Building Bazley's bound for ¹A₁, ³B₂ and ¹B₂ in two electrons on three charges 3/2 (isosceles triangle with apex angle 120°, R = 1 bohr)

Two electrons move in the continuum around fixed point charges: X(1) and X(3) are each a distance R from X(2), at an angle of 120°, where R = 1. In atomic units Ĥ = h₁ + h₂ + 1/r₁₂, with h = −∇²/2 − (3/2)/r_X(1) − (3/2)/r_X(2) − (3/2)/r_X(3). Energies omit the Coulomb energy among the centres, 2·(9/4)/1 + (9/4)/1.732 ≈ 5.799. The point group is C2v, with X(1) at (0, 0.87, −0.17), X(2) at (0, 0, 0.33) and X(3) at (0, −0.87, −0.17). In each of the sectors ¹A₁ (totally symmetric), ³B₂ (transforming like y) and ¹B₂, the levels are E₀ ≤ E₁ ≤ …, with each multiplet counted once. Which configurations carry the lower bound on E₀?

Bounds are rounded outwards (lower ones down, upper ones up). Gaps and percentages come from the printed numbers.

The states of h below −0.48 are counted by the eigenvalues above 1 of its Birman–Schwinger kernel. Expanding that in 1518 Sturmians, with a bound on the rest, shows that eigenvalue number 31 is at most 0.962, so there are only 30: 13×a₁ + 7×b₂ + 7×b₁ + 3×a₂. Gaussian orbitals |i⟩ approximate those, and 6×a₁ + 3×b₂ + a₂ + 3×b₁ more, marked °, allow for correlation. Bounds on their residuals prove h ≥ Σ eᵢ|i⟩⟨i| − 0.48(1 − P), where P projects on all 43. These are the main ones used below, with their radius about the centre of charge, their mean inverse distance from each kind of centre (which shows where they sit) and their e:

orbital | √⟨r²⟩ | ⟨1/r_X(1)⟩ | ⟨1/r_X(2)⟩ | e
1a₁ | 0.891 | 1.14 | 1.66 | −4.154
1b₂ | 1.27 | 1.25 | 0.91 | −2.836
2a₁ | 1.48 | 0.80 | 1.04 | −2.113
3a₁ | 2.2 | 0.58 | 0.73 | −1.601
4a₁ | 2.2 | 0.65 | 0.55 | −1.305
2b₂ | 2.6 | 0.52 | 0.50 | −1.172
3b₂ | 2.9 | 0.48 | 0.44 | −1.129
7a₁ | 4.3 | 0.31 | 0.37 | −0.822
7b₂ | 5.4 | 0.27 | 0.25 | −0.627
13a₁ | 7.1 | 0.20 | 0.22 | −0.500
14a₁° | 3.7 | 0.67 | 0.51 | −0.367
9b₂° | 2.8 | 1.04 | 0.79 | −0.132
18a₁° | 2.9 | 0.74 | 1.01 | 0.008
19a₁° | 1.4 | 1.34 | 1.71 | 1.630

Without repulsion a configuration has its bare energy, the sum of its e. A state with an electron outside P is only known to lie above −4.154 − 0.48 = −4.634, a ceiling on every bound from these orbitals. Bazley's projection restores part of the repulsion: by Cauchy–Schwarz, 1/r₁₂ is at least the operator that is (Q r₁₂ Q)⁻¹ on a set Q of configurations and 0 elsewhere, so that replacement lowers every level. A bound is set either by an eigenvalue of the matrix inside Q or by something left outside. Q starts from the lowest configuration. Each later step adds the lowest one outside if that holds the bound down, and otherwise the one that gains most at that step. The first few give a certificate: with their bare energies D on a diagonal and a rounded matrix M ≥ Q r₁₂ Q, completing squares in D + M⁻¹ − x leaves as many negative ones as there are eigenvalues below x. That is done with the exact M⁻¹ and shown rounded, without terms under 0.0005, and rounding M and x can leave it a little below the table's row for the same configurations. The conclusions use each table's last row, and not these short certificates.

¹A₁ has 19·20/2 (a₁⊗a₁) + 10·11/2 (b₂⊗b₂) + 10·11/2 (b₁⊗b₁) + 4·5/2 (a₂⊗a₂) = 310 configurations. From above, 256 correlated Gaussians give −7.2509, which leaves 1.0571 to recover from bare (1a₁)².

added to Q | its bare energy | bound set by | E₀ ≥ | recovered
(1a₁)² | −4.154 − 4.154 = −8.308 | Q's matrix | −7.433 | 82.8%
1a₁ 3a₁ | −4.154 − 1.601 = −5.755 | Q's matrix | −7.407 | 85.2%
(1b₂)² | −2.836 − 2.836 = −5.672 | Q's matrix | −7.388 | 87.0%
1a₁ 18a₁° | −4.154 + 0.008 = −4.146 | Q's matrix | −7.381 | 87.7%
1a₁ 7a₁ | −4.154 − 0.822 = −4.976 | Q's matrix | −7.373 | 88.4%
1a₁ 13a₁ | −4.154 − 0.500 = −4.654 | Q's matrix | −7.366 | 89.1%
(2a₁)² | −2.113 − 2.113 = −4.226 | Q's matrix | −7.360 | 89.7%
all 310 |  | Q's matrix | −7.298 | 95.5%

For the first three, with x = −7.39:

rows of M | rows of M⁻¹, to four decimals | diagonal of D + M⁻¹ − x
1.143  −0.297  −0.249 | 0.9326  0.1158  0.1269 | 0.0146
−0.297  2.124  0.244 | 0.1158  0.4936  −0.0570 | 2.1286
−0.249  0.244  1.607 | 0.1269  −0.0570  0.6506 | 2.3686

The quadratic form is about 2.369(v₃ + 0.054v₁ − 0.024v₂)² + 2.127(v₂ + 0.056v₁)² + 0.0012v₁². Outside Q nothing is below 1a₁ 2a₁ at −6.267, so E₀ ≥ −7.39, against the table's −7.388.

³B₂ has 19·10 (a₁⊗b₂) + 10·4 (b₁⊗a₂) = 230 configurations. From above, 256 correlated Gaussians give −6.3214, which leaves 0.6686 to recover from bare 1a₁ 1b₂.

added to Q | its bare energy | bound set by | E₀ ≥ | recovered
1a₁ 1b₂ | −4.154 − 2.836 = −6.990 | Q's matrix | −6.393 | 89.3%
1b₂ 3a₁ | −2.836 − 1.601 = −4.437 | Q's matrix | −6.379 | 91.4%
1a₁ 3b₂ | −4.154 − 1.129 = −5.283 | Q's matrix | −6.375 | 92.0%
1a₁ 9b₂° | −4.154 − 0.132 = −4.286 | Q's matrix | −6.371 | 92.6%
1b₂ 2a₁ | −2.836 − 2.113 = −4.949 | Q's matrix | −6.368 | 93.0%
1a₁ 7b₂ | −4.154 − 0.627 = −4.781 | Q's matrix | −6.365 | 93.5%
1b₂ 18a₁° | −2.836 + 0.008 = −2.828 | Q's matrix | −6.363 | 93.8%
all 230 |  | Q's matrix | −6.334 | 98.1%

For the first three, with x = −6.376:

rows of M | rows of M⁻¹, to four decimals | diagonal of D + M⁻¹ − x
1.676  −0.345  −0.228 | 0.6196  0.0828  0.0435 | 0.0056
−0.345  2.484  0.185 | 0.0828  0.4156  −0.0200 | 2.3546
−0.228  0.185  2.898 | 0.0435  −0.0200  0.3498 | 1.4428

The quadratic form is about 2.355(v₂ + 0.035v₁ − 0.008v₃)² + 1.443(v₃ + 0.031v₁)² + 0.0014v₁². Outside Q nothing is below 1a₁ 2b₂ at −5.326, so E₀ ≥ −6.376, against the table's −6.375.

¹B₂ has 19·10 (a₁⊗b₂) + 10·4 (b₁⊗a₂) = 230 configurations. From above, 256 correlated Gaussians give −5.9689, which leaves 1.0211 to recover from bare 1a₁ 1b₂.

added to Q | its bare energy | bound set by | E₀ ≥ | recovered
1a₁ 1b₂ | −4.154 − 2.836 = −6.990 | Q's matrix | −6.141 | 83.1%
1a₁ 3b₂ | −4.154 − 1.129 = −5.283 | Q's matrix | −6.124 | 84.8%
1a₁ 9b₂° | −4.154 − 0.132 = −4.286 | Q's matrix | −6.108 | 86.4%
1a₁ 7b₂ | −4.154 − 0.627 = −4.781 | Q's matrix | −6.096 | 87.6%
1b₂ 4a₁ | −2.836 − 1.305 = −4.141 | Q's matrix | −6.085 | 88.6%
1b₂ 19a₁° | −2.836 + 1.630 = −1.206 | Q's matrix | −6.082 | 88.9%
1b₂ 14a₁° | −2.836 − 0.367 = −3.203 | Q's matrix | −6.078 | 89.3%
all 230 |  | Q's matrix | −6.021 | 94.9%

For the first three, with x = −6.108:

rows of M | rows of M⁻¹, to four decimals | diagonal of D + M⁻¹ − x
1.177  −0.299  −0.219 | 0.8967  0.1081  0.1055 | 0.0147
−0.299  2.880  −0.410 | 0.1081  0.3694  0.0768 | 1.1944
−0.219  −0.410  2.281 | 0.1055  0.0768  0.4623 | 2.2843

The quadratic form is about 2.284(v₃ + 0.046v₁ + 0.034v₂)² + 1.192(v₂ + 0.088v₁)² + 0.0007v₁². Outside Q nothing is below 1a₁ 2b₂ at −5.326, so E₀ ≥ −6.108.

Taking out of the full Q every configuration with an orbital of one symmetry lowers the bounds by:

orbitals | ¹A₁ | ³B₂ | ¹B₂
a₁ | 1.010 (to bare (1a₁)²) | 0.656 (to bare 1a₁ 1b₂) | 0.969 (to bare 1a₁ 1b₂)
b₂ | 0.035 | 0.656 (to bare 1a₁ 1b₂) | 0.969 (to bare 1a₁ 1b₂)
b₁ | 0.014 | 0.003 | 0.011
a₂ | 0.001 | 0.003 | 0.011

The full bounds took 15 s. In the vector that attains each (uncertified), the slack comes from the projected repulsion and from replacing h by e. Those two parts reach from the unrounded bound up to that vector's own true energy, and so need not add up to the gap to the Gaussians' upper bound. That gap is also given relative to the ionization energy (the ion's ground energy, from a separate trial function, less this level's upper bound: −4.151 + 7.250 = 3.099 for ¹A₁, −4.151 + 6.321 = 2.170 for ³B₂, −4.151 + 5.968 = 1.817 for ¹B₂).

sector | leading weights | true − projected repulsion | ⟨h₁ + h₂⟩ − bare | gap
¹A₁ | (1a₁)² 0.979, 1a₁ 3a₁ 0.0077, (1b₂)² 0.0056 | 0.9953 − 0.9494 = 0.0459 | 0.0072 | 0.0471 (1.5%)
³B₂ | 1a₁ 1b₂ 0.991, 1b₂ 3a₁ 0.0022, 1a₁ 3b₂ 0.0020 | 0.6420 − 0.6362 = 0.0058 | 0.0075 | 0.0126 (0.58%)
¹B₂ | 1a₁ 1b₂ 0.968, 1a₁ 3b₂ 0.015 | 0.9464 − 0.8987 = 0.0477 | 0.0123 | 0.0521 (2.9%)